29 electrons in a two-dimensional parabolic dot

N = 29 electrons have H = Σ½(pᵢ² + rᵢ²) + ΣV(rᵢⱼ) on ℝ², in oscillator units, with V = 2/r for each of 406 pair distances r. The ratio of the oscillator length to the effective Bohr radius is thus 2. E is the ground-state energy.

Bounds are rounded outwards (lower ones down, upper ones up), and the constants in the tangent bound in the safe direction. Gaps come from the printed numbers.

Filling shells gives 2 × 1 + 4 × 2 + 6 × 3 + 8 × 4 + 9 × 5 = 105 for V = 0, of which 104 is internal. Keeping fractions x of the internal kinetic energy and y of the trap leaves 104√(xy).

Tangent: convexity in r² gives 1/r ≥ 3/(2 × 4.15) − r²/(2 × 4.15³). Over 406 pairs that uses 29 × 2/4.15³ ≤ 0.81150 of the trap, so E ≥ 1 + 104√0.18850 + 1218/4.15, at least 339.64.

Pairs: give them 0.3 of the kinetic energy and 0.87 of the trap, as 0.6p²/29 + 0.87r²/58 + 2/r each. Its levels are certified to be at least 0.7703 if even and 0.7715 if odd, and the Young diagram [2¹⁴,1] allows the most even pairs, (406 − 182)/2 = 112. So E ≥ 1 + 104√(0.7 × 0.13) + 112 × 0.7703 + 294 × 0.7715 ≥ 345.46. Giving them everything, as Hall and Post do, yields 341.17.

Onsager: centre a countercharge 29 on the centre of mass, ρ = 0, with surface density ∝ √(5.45² − ρ²). In the plane its potential is at least 21.75π(1 − ρ²/59.405)/5.45, and its self-energy is 252.3π/5.45. Spreading each electron on a sphere of radius 5.45/√87 costs at most √87/5.45. As field energy is positive, ΣV + 0.84421 × ½Σρᵢ² ≥ 2 × (218.153 − 49.632) up to rounding, so E ≥ 1 + 104√0.15579 + 337.042, at least 379.09.

From above, average the C(10, 9) determinants of least quanta at internal frequency Ω. By relative quanta q, with 1/r in units of √(πΩ/2):
q | pairs | ⟨1/r⟩ | product
0 | 2011/64 | 1 | 31.422
1 | 3765/32 | 1/2 | 58.828
2 | 2547/64 | 1/2 | 19.898
3 | 411/4 | 3/8 | 38.531
4 | 1735/64 | 3/8 | 10.166
5 | 1809/32 | 5/16 | 17.666
6 | 749/64 | 5/16 | 3.657
7 | 273/16 | 35/128 | 4.666
8 | 63/32 | 35/128 | 0.538
The sum is 185.372, so the energy is 1 + 52(Ω + 1/Ω) + 464.659√Ω, and Ω = 0.34 gives E ≤ 442.57.

Relative to the shift 442.57 − 105, the gaps are 30% for the tangent, 29% for pairs and 19% for Onsager, so 379.09 ≤ E ≤ 442.57.

For other N:
N | free | tangent point | tangent bound | radius | Onsager | Ω | upper
14 | 36 | 3.3 | 100.17 | 4.4 | 102.32 | 0.39 | 128.24
28 | 100 | 4.1 | 320.45 | 5.4 | 356.30 | 0.34 | 417.21
30 | 110 | 4.2 | 359.24 | 5.5 | 402.43 | 0.34 | 468.51
58 | 296 | 5.15 | 1078.45 | 6.75 | 1281.83 | 0.3 | 1428.67